Choosing moments to bound the energy of a nine-site piece of the triangular lattice in the attractive Hubbard model

The sites, with one orbital each, lie on a triangular grid:

   1   2
 3   4   5   6   7
           8   9

The 14 nearest-neighbour bonds are 1–2, 3–4–5–6–7, 8–9, 1–3, 1–4, 2–4, 2–5, 5–8, 6–8, 6–9 and 7–9. The Hamiltonian is H = −t Σ hᵢⱼ + U Σ nᵢ↑nᵢ↓, where hᵢⱼ = Σσ (c†ᵢσ cⱼσ + h.c.) hops along a bond. Here t = −1 and U = −2, so energies are in units of |t|.

E₀ is the lowest energy of this finite lattice model with 10 electrons. Which of 11 families of constraints raise a lower bound on it most cheaply?

Bounds are rounded outwards (lower ones down, upper ones up), and in the table of candidates, shares between 1.5% and 2% are rounded down. Unless stated otherwise, gaps and percentages come from the printed numbers.

The one-electron levels are −2, −1.562, −1.541, −1, −0.512, 0, 0.772, 2.562 and 3.281, so 10 free electrons close a shell below a gap of 0.512, at a total of −13.23. With the interaction, the best determinant found gives E₀ ≤ −19.17299, and a Lanczos vector of spin 0 over 15,876 determinants gives E₀ ≤ −19.58319. Their difference, 0.41020, serves as the correlation energy.

A ground state makes the matrix ⟨A†B⟩ positive semidefinite for A, B in any list of operators, and has ⟨A†(Σnᵢ − 10)⟩ = 0, so the least ⟨H⟩ under these conditions is a lower bound. The first list has 1, cᵢσ, nᵢ, nᵢ↑nᵢ↓, cᵢ↑cᵢ↓, the spins Sᵢ and their adjoints. Averaging over spin rotations and the symmetry (1↔9, 2↔8, 3↔7, 4↔6) leaves 146 unknown moments, and the bound is −23.22965, which up to rounding is the free value plus U for five pairs. No state has the optimal moments found. They make site 4 empty, single and double with probabilities p₀ = 0.310, p₁ = 0.000 and p₂ = 0.690, for which Cauchy–Schwarz limits √(⟨h₁₄⟩² + ⟨h₂₄⟩² + ⟨h₃₄⟩² + ⟨h₄₅⟩²) to √(8p₁)(√p₀ + √p₂) = 0.00, yet they have √(1.108² + 1.002² + 0.858² + 0.651²) = 1.84.

At site 1 the equations of motion are
  [c₁↑, H] = c₂↑ + c₃↑ + c₄↑ − 2n₁↓c₁↑,
  [n₁↓c₁↑, H] = −2n₁↓c₁↑ + (n₁↓c₂↑ − S⁻₁c₂↓ + c†₂↓c₁↑c₁↓) + (n₁↓c₃↑ − S⁻₁c₃↓ + c†₃↓c₁↑c₁↓) + (n₁↓c₄↑ − S⁻₁c₄↓ + c†₄↓c₁↑c₁↓).
They suggest some of these 11 candidates, each taken together with adjoints, spin-rotated images and i ↔ j:
- Hubbard operators: nᵢ↓cᵢ↑ on the 9 sites
- bond hops: c†ᵢσ cⱼσ′ on the 14 bonds
- spin-dressed electrons: Sᶻᵢcⱼ↑ + S⁻ᵢcⱼ↓ on the 14 bonds
- charge-dressed electrons: nᵢcⱼ↑ on the 14 bonds
- pair-dressed holes: c†ⱼ↓cᵢ↑cᵢ↓ on the 14 bonds
- electron triples: cᵢ↑cᵢ↓cⱼ↑ on the 14 bonds
- spin twists: Sᵢ×Sⱼ on the 14 bonds
- distant spin dressings: Sᶻᵢcₖ↑ + S⁻ᵢcₖ↓ on the 10 pairs i, k two bonds apart
- distant pair dressings: c†ₖ↓cᵢ↑cᵢ↓ on the 10 pairs i, k two bonds apart
- two-site density matrices: ρ ⪰ 0 on the 14 bonds
- three-site density matrices: ρ ⪰ 0 on the 20 connected triples

Each round tries every candidate left. The table gives the share of the remaining gap that it closes, and in brackets the moments that it adds. Of those that close at least 2% and a third of the round's largest share, the best per added moment is kept. A row ends when its family is kept. We stop after six rounds. Figures for sets whose bounds aren't printed use unrounded values.

candidate | round 1 | round 2 | round 3 | round 4 | round 5 | round 6
Hubbard operators | 88% (56) | 80% (35)
bond hops | 84% (318) | 75% (304) | 20% (304) | 18% (264) | 6% (247) | 1.5% (216)
spin-dressed electrons | 56% (293) | 27% (272) | 34% (352) | 41% (577) | 46% (805)
charge-dressed electrons | 0% (283) | 14% (262) | 37% (342)
pair-dressed holes | 0% (271) | 24% (257) | 19% (355) | 52% (577)
electron triples | 0% (243) | 4% (229) | 0% (229) | 0% (195) | 2% (115) | 0.1% (115)
spin twists | 0% (49) | 6% (49) | 0% (49) | 0% (49) | 0% (49) | 0% (49)
distant spin dressings | 9% (173) | 15% (173) | 21% (227) | 38% (441) | 29% (605) | 44% (681)
distant pair dressings | 0% (160) | 3% (160) | 18% (220) | 36% (434) | 26% (534) | 25% (672)
two-site density matrices | 39% (21)
three-site density matrices | 71% (733) | 52% (712) | 36% (696) | 32% (577) | 18% (455) | 18% (333)

round | added | moments | largest block | seconds for the kept set | E₀ ≥ | gap/correlation energy
1 | two-site density matrices | 167 | 10 | 0.1 | −21.78980 | 538%
2 | Hubbard operators | 202 | 10 | 0.1 | −20.01661 | 106%
3 | charge-dressed electrons | 544 | 24 | 0.3 | −19.85656 | 67%
4 | pair-dressed holes | 1121 | 38 | 1.2 | −19.71523 | 32%
5 | spin-dressed electrons | 1926 | 52 | 5.8 | −19.65400 | 17%
6 | distant spin dressings | 2607 | 62 | 13 | −19.62314 | 9.7%

The pair-dressed holes work together with the two-site density matrices: they raise the bound by under 0.001 in round 1, but by 0.531 in round 2. Once the Hubbard operators are in, the gain from bond hops falls from 1.655 to 0.085. Leaving one family out of the final set multiplies its gap by 1.00 (two-site density matrices), 12 (Hubbard operators), 3.0 (charge-dressed electrons), 2.3 (pair-dressed holes), 2.4 (spin-dressed electrons) and 1.77 (distant spin dressings).

Here are some uncertified moments of the optima found, beside the symmetry-averaged trial state's. Some spin correlations are left out.

moment | round 1 | round 2 | round 6 | trial state
⟨n₁⟩ | 1.256 | 1.287 | 1.386 | 1.407
⟨n₂⟩ | 1.079 | 1.016 | 0.958 | 0.943
⟨n₃⟩ | 0.793 | 0.801 | 0.692 | 0.670
⟨n₄⟩ | 1.363 | 1.380 | 1.421 | 1.428
⟨n₅⟩ | 1.016 | 1.032 | 1.086 | 1.105
⟨n₁↑n₁↓⟩ | 0.547 | 0.501 | 0.531 | 0.539
⟨n₂↑n₂↓⟩ | 0.487 | 0.379 | 0.307 | 0.291
⟨n₃↑n₃↓⟩ | 0.325 | 0.281 | 0.196 | 0.180
⟨n₄↑n₄↓⟩ | 0.595 | 0.531 | 0.538 | 0.540
⟨n₅↑n₅↓⟩ | 0.448 | 0.353 | 0.354 | 0.359
⟨h₁₂⟩ | −0.875 | −0.722 | −0.653 | −0.642
⟨h₁₃⟩ | −1.093 | −1.132 | −1.176 | −1.192
⟨h₁₄⟩ | −0.983 | −0.950 | −0.983 | −0.988
⟨h₂₄⟩ | −0.926 | −0.919 | −0.979 | −0.995
⟨h₂₅⟩ | −0.983 | −0.974 | −1.038 | −1.052
⟨S₁·S₂⟩ | – | – | −0.039 | −0.039
⟨S₁·S₃⟩ | – | – | −0.103 | −0.106
⟨S₁·S₄⟩ | – | – | −0.077 | −0.078
⟨S₂·S₄⟩ | – | – | −0.076 | −0.078

The mean occupations per one-electron orbital, each rounded on its own, are:

level | round 1 | round 2 | round 6 | trial state
−2.000 | 2.000 | 1.978 | 1.974 | 1.974
−1.562 | 1.990 | 1.941 | 1.938 | 1.943
−1.541 | 1.989 | 1.944 | 1.942 | 1.946
−1.000 | 1.922 | 1.917 | 1.976 | 1.981
−0.512 | 1.977 | 1.602 | 1.833 | 1.869
0.000 | 0.088 | 0.475 | 0.180 | 0.129
0.772 | 0.034 | 0.109 | 0.095 | 0.094
2.562 | 0.001 | 0.021 | 0.036 | 0.037
3.281 | 0.0003 | 0.013 | 0.027 | 0.027

With the multipliers checked in interval arithmetic, the families kept give −19.62314 ≤ E₀ ≤ −19.58319. For other values of U, here is the bracket with the first list and Hubbard operators, and the share of it that one more family closes.

U | −8 | 1 | 2 | 4 | 8 | 16
E₀ ≤ | −44.185 | −10.482 | −8.015 | −3.958 | 1.931 | 11.332
E₀ ≥ | −45.364 | −10.701 | −8.665 | −5.256 | 0.411 | 9.964
bond hops | 6% | 20% | 21% | 20% | 17% | 12%
spin-dressed electrons | 14% | 60% | 57% | 56% | 59% | 59%
charge-dressed electrons | 48% | 27% | 21% | 16% | 13% | 14%
pair-dressed holes | 15% | 9% | 6% | 4% | 3% | 3%
electron triples | 0% | 0% | 0% | 0% | 0% | 0%
spin twists | 0% | 0% | 0% | 0% | 0% | 0%
distant spin dressings | 3% | 38% | 24% | 20% | 25% | 28%
distant pair dressings | 8% | 17% | 11% | 7% | 5% | 4%
two-site density matrices | 5% | 0% | 0.4% | 4% | 10% | 19%
three-site density matrices | 46% | 33% | 37% | 38% | 46% | 54%